Relaxation rate of the East model

In equilibrium the sites of an infinite chain independently hold 0 or 1, with probabilities 1/2 and 1/2. Site i is redrawn at rate 1 if site i + 1 is 1, and is frozen otherwise. Bound the generator's gap Δ.

All bounds are rounded outwards (lower ones down, upper ones up). The percentage width comes from the printed bounds, as does the percentage after “at least”, which is rounded down.

Minus the generator is H = Σhᵢ, where hᵢ = g(1 − average over site i), and the rate g depends on the context, which is written with a dot for that site. A site with 1 on its right is always mobile, so that string can spread to free any site, and only constants are invariant.

On 2 free sites (in parentheses) between fixed ones, the nonzero blocks of H are
(00,01,10,11)1: [[1,−1,0,0], [−1,2,0,−1], [0,0,1,−1], [0,−1,−1,2]]/2, characteristic polynomial x(x − 1)(2x² − 4x + 1), eigenvalues 0, (2 − √2)/2, 1, (2 + √2)/2
(01,11)0: [[1,−1], [−1,1]]/2, eigenvalues 0, 1

On 3 free sites, the nonzero blocks of H are
(000,001,010,011,100,101,110,111)1: [[1,−1,0,0,0,0,0,0], [−1,2,0,−1,0,0,0,0], [0,0,2,−1,0,0,−1,0], [0,−1,−1,3,0,0,0,−1], [0,0,0,0,1,−1,0,0], [0,0,0,0,−1,2,0,−1], [0,0,−1,0,0,0,2,−1], [0,0,0,−1,0,−1,−1,3]]/2, characteristic polynomial x(x − 1)²(2x² − 4x + 1)(2x³ − 8x² + 8x − 1), eigenvalues 0, 0.145, (2 − √2)/2, 1 (×2), 1.40, …
(001,011,101,111)0: [[1,−1,0,0], [−1,2,0,−1], [0,0,1,−1], [0,−1,−1,2]]/2, characteristic polynomial x(x − 1)(2x² − 4x + 1), eigenvalues 0, (2 − √2)/2, 1, (2 + √2)/2
(010,110)0: [[1,−1], [−1,1]]/2, eigenvalues 0, 1

Upper bounds. A test function Σₓe^(ikx)uₓ gives Δ ≤ f/S, its Dirichlet form over its variance, per site. Below, [w] is 1 where the string w occurs and 0 elsewhere. For u = [000000] at k = 0, f sums probability × rate × |change|² over one direction of each move that contributes: 00000(1→0)1 1/128 × 1/2 × 1. S is the Fourier sum of the covariances at all distances. The best few distinct bounds from each length of string, with k the best multiple of π/2 or π/3 for each u:
u | mean | covariance at distance 0, 1, … | k | S | f | Δ ≤
[0] | 1/2 | 1/4 | 0 | 1/4 | 1/8 | 1/2
[00] | 1/4 | 3/16, 1/16 | 0 | 5/16 | 1/16 | 1/5
[01] | 1/4 | 3/16, −1/16 | 0 | 1/16 | 1/16 | 1
[000] | 1/8 | 7/64, 3/64, 1/64 | 0 | 15/64 | 1/32 | 2/15
[100] | 1/8 | 7/64, −1/64, −1/64 | π/2 | 9/64 | 1/32 | 2/9
[0000] | 1/16 | 15/256, 7/256, 3/256, 1/256 | 0 | 37/256 | 1/64 | 4/37
[00000] | 1/32 | 31/1024, 15/1024, 7/1024, 3/1024, … | 0 | 83/1024 | 1/128 | 8/83
[000000] | 1/64 | 63/4096, 31/4096, 15/4096, 7/4096, … | 0 | 177/4096 | 1/256 | 16/177
Optimizing u on 2, 3, 7, 9 sites (2, 4, 64, 256 parameters, 0.3 s) gives Δ ≤ 0.191, 0.118, 0.0554, 0.0479.

Lower bounds. Let εₘ be the least nonzero level of m consecutive terms with the worst fixed boundary. Terms more than 1 apart commute, so their products are ≥ 0, and ‖h‖ ≤ 1. Squaring the block and adding its translates, as Knabe did, then gives Δ ≥ (mεₘ − 1)/(m − 1), which no length below makes positive. More flexibly, a semidefinite program makes Σᵢⱼhᵢhⱼ/(m − |i − j|) − γΣhᵢ/m + Y⊗1 − 1⊗Y ≥ 0 on the block, where Y acts on the excited states of m − 1 terms, within each class of strings that they connect. Over all translates Y cancels and only distant products are missing, so H² ≥ γH and Δ ≥ γ.
m | largest matrix | εₘ ≥ | that boundary | unknowns in Y | γ | seconds
2 | 4 | 0.2928 | …1 | 1 | fails (≈ −0.41) | 0.01
3 | 8 | 0.1453 | …1 | 7 | fails (≈ −0.035) | 0.01
4 | 16 | 0.1002 | …1 | 35 | 0.00418 | 0.04
5 | 32 | 0.0781 | …1 | 155 | 0.0202 | 0.07
6 | 64 | 0.0659 | …1 | 651 | 0.0268 | 0.3
7 | 128 | 0.0582 | …1 | 2667 | 0.0293 | 5
8 | 256 | 0.0530 | …1 | – | not run | 0.05
9 | 512 | 0.0493 | …1 | – | not run | 0.2

What mattered at m = 6. Each version of that inequality is limited by a worst block state (uncertified), whose products at distance 0, 1, … add up to about the best γ, in units of its energy. With Y = 0 it has 7, 19, 24, 24, 19, 7% of its energy on successive terms, whereas Y forces equal shares.
version | products by distance | γ
Y = 0 | 1.000, −1.208, 0.107, 0.008, 0.002, 0.0003 | none
no products beyond distance 1 | 1.000, −1.156 | none
full | 1.0000, −1.0759, 0.0903, 0.0081, 0.0036, 0.0008 | 0.0268

So 0.0293 ≤ Δ ≤ 0.0479, a width of 39% of the upper bound. The level ε₉ exceeds Δ by at least 2.9%.